# Selected configuration interaction with a rigorous bound on everything left out: one C–C σ bond and one C–H σ bond of chlorobenzene

Chlorobenzene (C₆H₅Cl, SMILES Clc1ccccc1, with its heavy atoms numbered from the left). Bond lengths in Å: C5–C6 1.38; C5–H10 1.08. We keep 4 electrons in 4 localized RHF/6-31G orbitals, and freeze the other 54. Filled in the mean field: 1 = σ(C5–C6), 2 = σ(C5–H10). Empty: 3 = σ*(C5–H10), 4 = σ*(C5–C6). The exchange integrals (pq|pq) listed below are rounded up, to keep the repulsion positive.

H = Σ h_pq E_pq + ½ Σ (pq|rs) (E_pq E_rs − δ_qr E_ps), where E_pq = a†_p↑ a_q↑ + a†_p↓ a_q↓. It is defined by these rounded integrals, in units of 5 millihartree, with h_pq = h_qp and (pq|rs) = (qp|rs) = (rs|pq). Any others are zero.
h11 = −480, h22 = −439, h33 = −260, h44 = −241, h12 = −27, h13 = −8, h14 = −34, h23 = −40, h24 = −10, h34 = −11
(11|11) = 148, (11|22) = 82, (11|33) = 84, (11|44) = 135, (22|22) = 139, (22|33) = 130, (22|44) = 85, (33|33) = 131, (33|44) = 87, (44|44) = 133
(12|12) = 4, (13|13) = 4, (14|14) = 31, (23|23) = 33, (24|24) = 5, (34|34) = 5
(11|12) = 1, (11|13) = −1, (11|23) = 21, (11|24) = 6, (22|12) = 4, (22|13) = 5, (22|14) = 18, (22|23) = 1, (22|34) = 1, (33|12) = 3, (33|13) = 4, (33|14) = 20, (33|23) = −1, (33|24) = −1, (44|13) = −1, (44|23) = 22, (44|24) = 5, (44|34) = −1
(12|13) = 3, (12|14) = 2, (12|23) = 2, (12|24) = 3, (12|34) = 3, (13|14) = 1, (13|23) = −1, (13|24) = 3, (13|34) = 4, (14|23) = 8, (14|24) = −2, (14|34) = −2, (23|24) = 1, (23|34) = −2, (24|34) = 4

Proved bounds are rounded outwards, and the gaps between them come from the printed numbers. Means, estimates and other approximate numbers below are rounded one at a time, so a list of them can miss its exact total in the last digit, and one that shows as zero may just be small.

Let E be the lowest energy of 4 electrons with total spin 0. Diagonalizing H among a few configurations gives an upper bound, and second-order perturbation theory estimates what the others add. The aim is to turn that estimate into a lower bound, without using any matrix element between two of the others. Write n1 = E_11, T12 = E_12 + E_21 and so on.

## A cheap bound that depends only on the occupations

Let δn = n − (2, 2, 0, 0), and let X_pq be δn_p for p = q and T_pq for p < q. Let W = ½ Σ (pq|rs) X_pq X_rs, summed over p ≤ q and r ≤ s. Then H − W is a one-electron operator, which is h plus the mean field's Hartree potential, less its Hartree energy and the self-interaction ½ Σ (pr|rq) E_pq:
H − W = −1304 − 113.5 δn1 − 87.5 δn2 + 81.5 δn3 + 112 δn4 − 18 T12 − 1.5 T13 − 1.5 T14 + 0.5 T23 − 0.5 T24 − 9.5 T34
Completing the square on each T in W leaves a screened repulsion between the δn alone. Rounded, with its diagonal lowered until an exact Cholesky factorization shows that W − W′ is a sum of squares, it is
W′ = 59.5 δn1² + 57 δn2² + 53.5 δn3² + 51 δn4² + 87 δn1 δn2 + 91 δn1 δn3 + 107 δn1 δn4 + 107 δn2 δn3 + 87 δn2 δn4 + 91 δn3 δn4
Squaring a_p ± a_q and its adjoint shows that ±T_pq is at most n_p + n_q, at most 4 − n_p − n_q, and so at most 2. Bound each T in H − W by the first of these if the mean field puts fewer than two electrons in p and q, by the second if it puts more, and otherwise by 2. Then H ≥ M, where
M = −1312 − 95.5 δn1 − 69.5 δn2 + 72 δn3 + 102.5 δn4 + W′

From here on, write the occupations in a row, and measure energies from that of the mean-field determinant 2200, which is −1231. M is −81 there, so it is a poor bound by itself. But it is positive for most occupations, and only one of the 19 ways to occupy the orbitals with this spin has M ≤ 0:
2200: −81

## Completing the square on the coupling

Let P project on some chosen occupations, with all their spin couplings, and Q on the rest. Take an energy L below the M of all the rest, and let D = Q (M − L) Q and C = Q H P. Then
H − L = (D + C)† D⁻¹ (D + C) + Q (H − M) Q + [P (H − L) P − C† D⁻¹ C].
The first two terms are nonnegative, so E ≥ L whenever the small matrix in brackets is. That matrix is second-order perturbation theory, with M in its denominators in place of the true energies. In each round below, the matrix in brackets was checked to be positive in exact arithmetic, and the upper bound, which is the lowest eigenvalue of PHP rounded up, was checked too. We stop if the two bounds differ by less than 1 millihartree plus 12% of the upper bound's size. Start with P as the occupations just listed.

## Round 1

P has one state. The upper bound is 0.00, and the highest L that works is −8.61. The lowest eigenvector x of the matrix in brackets has its main weights of about 1.00 on 2200.
For the main occupations outside P, the table shows the length v of the part of Hx that has them, the mean energy H̄ of that part, and how much it lowers the energy of x in perturbation theory and in the bound. The table has up to ten of them, those for which its last column is largest.

| occupations | v | H̄ | M | v²/(H̄ − L) | v²/(M − L) |
| --- | --- | --- | --- | --- | --- |
| 2020 | 33.00 | 358.0 | 216 | 2.97 | 4.85 |
| 2011 | 1.41 | 413.0 | 268 | 0.00 | 0.01 |
| 2002 | 5.00 | 548.0 | 347 | 0.04 | 0.07 |
| 1210 | 1.41 | 227.0 | 108.5 | 0.01 | 0.02 |
| 1201 | 1.41 | 262.0 | 120.5 | 0.01 | 0.02 |
| 1120 | 1.41 | 400.0 | 249.5 | 0.00 | 0.01 |
| 1111 | 14.00 | 453.8 | 265.5 | 0.42 | 0.72 |
| 1102 | 2.83 | 453.0 | 308.5 | 0.02 | 0.03 |
| 0220 | 4.00 | 557.0 | 342 | 0.03 | 0.05 |
| 0202 | 31.00 | 473.0 | 329 | 2.00 | 2.85 |

Summed over everything outside P, with unrounded values, the energy of x is lowered by about 5.51 in perturbation theory and by 8.60 in the bound.
In the table, the difference is largest for 2020 and 0202, so move those into P.

## Round 2

P has three states. The upper bound is −5.01, and the highest L that works is −5.91. The lowest eigenvector x of the matrix in brackets has its main weights of about 0.99 on 2200.

| occupations | v | H̄ | M | v²/(H̄ − L) | v²/(M − L) |
| --- | --- | --- | --- | --- | --- |
| 2011 | 2.95 | 413.0 | 268 | 0.02 | 0.03 |
| 2002 | 4.25 | 548.0 | 347 | 0.03 | 0.05 |
| 1210 | 0.96 | 227.0 | 108.5 | 0.00 | 0.01 |
| 1201 | 1.31 | 262.0 | 120.5 | 0.01 | 0.01 |
| 1120 | 3.85 | 400.0 | 249.5 | 0.04 | 0.06 |
| 1111 | 12.42 | 443.6 | 265.5 | 0.34 | 0.57 |
| 1102 | 4.74 | 453.0 | 308.5 | 0.05 | 0.07 |
| 0220 | 3.29 | 557.0 | 342 | 0.02 | 0.03 |
| 0211 | 2.42 | 475.0 | 322 | 0.01 | 0.02 |
| 0022 | 4.96 | 831.0 | 626 | 0.03 | 0.04 |

Summed over everything outside P, with unrounded values, the energy of x is lowered by about 0.56 in perturbation theory and by 0.89 in the bound.
In the table, the difference is largest for 1111, so move that into P.

## Round 3

P has five states. The upper bound is −5.35, and the highest L that works is −5.66. The lowest eigenvector x of the matrix in brackets has its main weights of about 0.99 on 2200.

Summed over everything outside P, with unrounded values, the energy of x is lowered by about 0.19 in perturbation theory and by 0.29 in the bound.
The two bounds are now close, so stop here.

## Result

So −1236.66 ≤ E ≤ −1236.35 is proved for this Hamiltonian. The window is 0.31 wide (about 1.6 millihartree), against the 5.35 by which the upper bound lies below the mean-field determinant. Diagonalizing in floating point gives E ≈ −1236.56, which isn't part of the proof.

# The same method for one C–C σ bond and one C–H σ bond of chlorobenzene with its C5–H10 bond stretched to 1.40 Å

Chlorobenzene (C₆H₅Cl, SMILES Clc1ccccc1, with its heavy atoms numbered from the left), with its C5–H10 bond stretched from 1.08 to 1.40 Å. Bond lengths in Å: C5–C6 1.39. We keep 4 electrons in 4 localized RHF/6-31G orbitals, and freeze the other 54. Filled in the mean field: 1 = σ(C5–C6), 2 = σ(C5–H10). Empty: 3 = σ*(C5–H10), 4 = σ*(C5–C6). The exchange integrals (pq|pq) listed below are rounded up, to keep the repulsion positive.

H = Σ h_pq E_pq + ½ Σ (pq|rs) (E_pq E_rs − δ_qr E_ps), where E_pq = a†_p↑ a_q↑ + a†_p↓ a_q↓. It is defined by these rounded integrals, in units of 5 millihartree, with h_pq = h_qp and (pq|rs) = (qp|rs) = (rs|pq). Any others are zero.
h11 = −470, h22 = −381, h33 = −278, h44 = −228, h12 = −22, h13 = −6, h14 = −29, h23 = −44, h24 = −9, h34 = −12
(11|11) = 148, (11|22) = 76, (11|33) = 80, (11|44) = 135, (22|22) = 118, (22|33) = 115, (22|44) = 77, (33|33) = 121, (33|44) = 82, (44|44) = 133
(12|12) = 4, (13|13) = 4, (14|14) = 31, (23|23) = 33, (24|24) = 4, (34|34) = 5
(11|13) = −3, (11|14) = 1, (11|23) = 23, (11|24) = 6, (11|34) = 1, (22|12) = 5, (22|13) = 6, (22|14) = 15, (22|23) = 2, (22|34) = 1, (33|12) = 4, (33|13) = 5, (33|14) = 18, (33|24) = −1, (44|13) = −3, (44|23) = 24, (44|24) = 5
(12|13) = 3, (12|14) = 3, (12|23) = 2, (12|24) = 2, (12|34) = 3, (13|14) = 2, (13|24) = 2, (13|34) = 3, (14|23) = 8, (14|24) = −2, (14|34) = −2, (23|24) = 1, (23|34) = −2, (24|34) = 3

Let E be the lowest energy of 4 electrons with total spin 0.

## A cheap bound that depends only on the occupations

Let δn = n − (2, 2, 0, 0), and let X_pq be δn_p for p = q and T_pq for p < q. Let W = ½ Σ (pq|rs) X_pq X_rs, summed over p ≤ q and r ≤ s. Then H − W is a one-electron operator, which is h plus the mean field's Hartree potential, less its Hartree energy and the self-interaction ½ Σ (pr|rq) E_pq:
H − W = −1212 − 115.5 δn1 − 72.5 δn2 + 30.5 δn3 + 109.5 δn4 − 13.5 T12 − T13 + 2 T23 − 9.5 T34
Completing the square on each T in W leaves a screened repulsion between the δn alone. Rounded, with its diagonal lowered until an exact Cholesky factorization shows that W − W′ is a sum of squares, it is
W′ = 55.5 δn1² + 50 δn2² + 51.5 δn3² + 50 δn4² + 86 δn1 δn2 + 91 δn1 δn3 + 101 δn1 δn4 + 99 δn2 δn3 + 86 δn2 δn4 + 92 δn3 δn4
Squaring a_p ± a_q and its adjoint shows that ±T_pq is at most n_p + n_q, at most 4 − n_p − n_q, and so at most 2. Bound each T in H − W by the first of these if the mean field puts fewer than two electrons in p and q, by the second if it puts more, and otherwise by 2. Then H ≥ M, where
M = −1218 − 102 δn1 − 59 δn2 + 21 δn3 + 100 δn4 + W′

From here on, write the occupations in a row, and measure energies from that of the mean-field determinant 2200, which is −1140. M is −78 there, so it is a poor bound by itself. But it is positive for most occupations, and only one of the 19 ways to occupy the orbitals with this spin has M ≤ 0:
2200: −78

## Completing the square on the coupling

In each round below, the matrix in brackets was checked to be positive in exact arithmetic, and the upper bound, which is the lowest eigenvalue of PHP rounded up, was checked too. Start with P as the occupations just listed.

## Round 1

P has one state. The upper bound is 0.00, and the highest L that works is −14.18. The lowest eigenvector x of the matrix in brackets has its main weights of about 1.00 on 2200.

| occupations | v | H̄ | M | v²/(H̄ − L) | v²/(M − L) |
| --- | --- | --- | --- | --- | --- |
| 2110 | 1.41 | 141.0 | 4.5 | 0.01 | 0.11 |
| 2020 | 33.00 | 225.0 | 92 | 4.55 | 10.26 |
| 2011 | 1.41 | 324.0 | 184.5 | 0.01 | 0.01 |
| 2002 | 4.00 | 503.0 | 296 | 0.03 | 0.05 |
| 1210 | 1.41 | 177.0 | 61 | 0.01 | 0.03 |
| 1111 | 14.42 | 397.5 | 212 | 0.51 | 0.92 |
| 1102 | 2.83 | 435.0 | 300.5 | 0.02 | 0.03 |
| 0220 | 4.00 | 455.0 | 232 | 0.03 | 0.06 |
| 0211 | 2.83 | 424.0 | 278.5 | 0.02 | 0.03 |
| 0202 | 31.00 | 473.0 | 344 | 1.97 | 2.68 |

Summed over everything outside P, with unrounded values, the energy of x is lowered by about 7.16 in perturbation theory and by 14.17 in the bound.
In the table, the difference is largest for 2020, so move that into P.

## Round 2

P has two states. The upper bound is −4.74, and the highest L that works is −8.69. The lowest eigenvector x of the matrix in brackets has its main weights of about 0.98 on 2200 and 0.02 on 2020.

| occupations | v | H̄ | M | v²/(H̄ − L) | v²/(M − L) |
| --- | --- | --- | --- | --- | --- |
| 2110 | 1.60 | 141.0 | 4.5 | 0.02 | 0.19 |
| 2011 | 3.81 | 324.0 | 184.5 | 0.04 | 0.08 |
| 2002 | 3.25 | 503.0 | 296 | 0.02 | 0.03 |
| 1210 | 1.80 | 177.0 | 61 | 0.02 | 0.05 |
| 1120 | 2.81 | 287.0 | 142.5 | 0.03 | 0.05 |
| 1111 | 12.71 | 392.1 | 212 | 0.40 | 0.73 |
| 0220 | 3.39 | 455.0 | 232 | 0.02 | 0.05 |
| 0211 | 2.80 | 424.0 | 278.5 | 0.02 | 0.03 |
| 0202 | 30.69 | 473.0 | 344 | 1.96 | 2.67 |
| 0022 | 4.40 | 700.0 | 518 | 0.03 | 0.04 |

Summed over everything outside P, with unrounded values, the energy of x is lowered by about 2.58 in perturbation theory and by 3.95 in the bound.
In the table, the difference is largest for 2110, 1111 and 0202, so move those into P.

## Round 3

P has six states. The upper bound is −7.08, and the highest L that works is −7.52. The lowest eigenvector x of the matrix in brackets has its main weights of about 0.97 on 2200 and 0.02 on 2020.

Summed over everything outside P, with unrounded values, the energy of x is lowered by about 0.25 in perturbation theory and by 0.43 in the bound.
The two bounds are now close, so stop here.

## Result

So −1147.52 ≤ E ≤ −1147.08 is proved for this Hamiltonian. The window is 0.44 wide (about 2.2 millihartree), against the 7.08 by which the upper bound lies below the mean-field determinant. Diagonalizing in floating point gives E ≈ −1147.34, which isn't part of the proof.

# The same method for one C–C σ bond and one C–H σ bond of chlorobenzene with its C5–H10 bond stretched to 1.90 Å

Chlorobenzene (C₆H₅Cl, SMILES Clc1ccccc1, with its heavy atoms numbered from the left), with its C5–H10 bond stretched from 1.08 to 1.90 Å. Bond lengths in Å: C5–C6 1.38. We keep 4 electrons in 4 localized RHF/6-31G orbitals, and freeze the other 54. Filled in the mean field: 1 = σ(C5–C6), 2 = σ(C5–H10). Empty: 3 = σ*(C5–H10), 4 = σ*(C5–C6). The exchange integrals (pq|pq) listed below are rounded up, to keep the repulsion positive.

H = Σ h_pq E_pq + ½ Σ (pq|rs) (E_pq E_rs − δ_qr E_ps), where E_pq = a†_p↑ a_q↑ + a†_p↓ a_q↓. It is defined by these rounded integrals, in units of 5 millihartree, with h_pq = h_qp and (pq|rs) = (qp|rs) = (rs|pq). Any others are zero.
h11 = −458, h22 = −319, h33 = −278, h44 = −214, h12 = −13, h13 = −4, h14 = −24, h23 = −47, h24 = −9, h34 = −13
(11|11) = 148, (11|22) = 68, (11|33) = 76, (11|44) = 135, (22|22) = 98, (22|33) = 99, (22|44) = 68, (33|33) = 107, (33|44) = 77, (44|44) = 133
(12|12) = 4, (13|13) = 5, (14|14) = 30, (23|23) = 34, (24|24) = 3, (34|34) = 5
(11|12) = −2, (11|13) = −4, (11|14) = 2, (11|23) = 25, (11|24) = 7, (11|34) = 1, (22|12) = 4, (22|13) = 5, (22|14) = 12, (22|24) = −1, (22|34) = 1, (33|12) = 4, (33|13) = 5, (33|14) = 16, (33|23) = 3, (33|24) = −1, (44|12) = −2, (44|13) = −4, (44|23) = 26, (44|24) = 5
(12|13) = 3, (12|14) = 4, (12|23) = 2, (12|24) = 1, (12|34) = 2, (13|14) = 2, (13|24) = 2, (13|34) = 3, (14|23) = 8, (14|24) = −2, (14|34) = −3, (23|24) = 1, (23|34) = −2, (24|34) = 3

Let E be the lowest energy of 4 electrons with total spin 0.

## A cheap bound that depends only on the occupations

Let δn = n − (2, 2, 0, 0), and let X_pq be δn_p for p = q and T_pq for p < q. Let W = ½ Σ (pq|rs) X_pq X_rs, summed over p ≤ q and r ≤ s. Then H − W is a one-electron operator, which is h plus the mean field's Hartree potential, less its Hartree energy and the self-interaction ½ Σ (pr|rq) E_pq:
H − W = −1116 − 119.5 δn1 − 56.5 δn2 − 3.5 δn3 + 106.5 δn4 − 9 T12 − 2 T13 + T14 − 1.5 T23 − 10.5 T34
Completing the square on each T in W leaves a screened repulsion between the δn alone. Rounded, with its diagonal lowered until an exact Cholesky factorization shows that W − W′ is a sum of squares, it is
W′ = 46 δn1² + 43 δn2² + 46.5 δn3² + 46 δn4² + 81 δn1 δn2 + 86 δn1 δn3 + 89 δn1 δn4 + 87 δn2 δn3 + 80 δn2 δn4 + 86 δn3 δn4
Squaring a_p ± a_q and its adjoint shows that ±T_pq is at most n_p + n_q, at most 4 − n_p − n_q, and so at most 2. Bound each T in H − W by the first of these if the mean field puts fewer than two electrons in p and q, by the second if it puts more, and otherwise by 2. Then H ≥ M, where
M = −1125 − 110.5 δn1 − 47.5 δn2 − 14 δn3 + 96 δn4 + W′

From here on, write the occupations in a row, and measure energies from that of the mean-field determinant 2200, which is −1044. M is −81 there, so it is a poor bound by itself. But it is positive for most occupations, and only three of the 19 ways to occupy the orbitals with this spin have M ≤ 0:
2200: −81, 2110: −45, 2020: −4

## Completing the square on the coupling

In each round below, the matrix in brackets was checked to be positive in exact arithmetic, and the upper bound, which is the lowest eigenvalue of PHP rounded up, was checked too. Start with P as the occupations just listed.

## Round 1

P has three states. The upper bound is −8.91, and the highest L that works is −12.69. The lowest eigenvector x of the matrix in brackets has its main weights of about 0.93 on 2200 and 0.07 on 2020.

| occupations | v | H̄ | M | v²/(H̄ − L) | v²/(M − L) |
| --- | --- | --- | --- | --- | --- |
| 2011 | 6.03 | 253.0 | 112.5 | 0.14 | 0.29 |
| 1210 | 0.82 | 145.0 | 22 | 0.00 | 0.02 |
| 1120 | 2.55 | 201.0 | 59 | 0.03 | 0.09 |
| 1111 | 10.92 | 337.2 | 165.5 | 0.34 | 0.67 |
| 1102 | 2.78 | 417.0 | 285 | 0.02 | 0.03 |
| 1021 | 2.32 | 384.0 | 207.5 | 0.01 | 0.02 |
| 0220 | 3.75 | 383.0 | 138 | 0.04 | 0.09 |
| 0211 | 2.68 | 391.0 | 234.5 | 0.02 | 0.03 |
| 0202 | 29.01 | 475.0 | 344 | 1.73 | 2.36 |
| 0022 | 7.65 | 598.0 | 425 | 0.10 | 0.13 |

Summed over everything outside P, with unrounded values, the energy of x is lowered by about 2.44 in perturbation theory and by 3.78 in the bound.
In the table, the difference is largest for 2011, 1111 and 0202, so move those into P.

## Round 2

P has seven states. The upper bound is −11.07, and the highest L that works is −11.67. The lowest eigenvector x of the matrix in brackets has its main weights of about 0.93 on 2200 and 0.07 on 2020.

Summed over everything outside P, with unrounded values, the energy of x is lowered by about 0.33 in perturbation theory and by 0.60 in the bound.
The two bounds are now close, so stop here.

## Result

So −1055.67 ≤ E ≤ −1055.07 is proved for this Hamiltonian. The window is 0.60 wide (about 3.0 millihartree), against the 11.07 by which the upper bound lies below the mean-field determinant. Diagonalizing in floating point gives E ≈ −1055.40, which isn't part of the proof.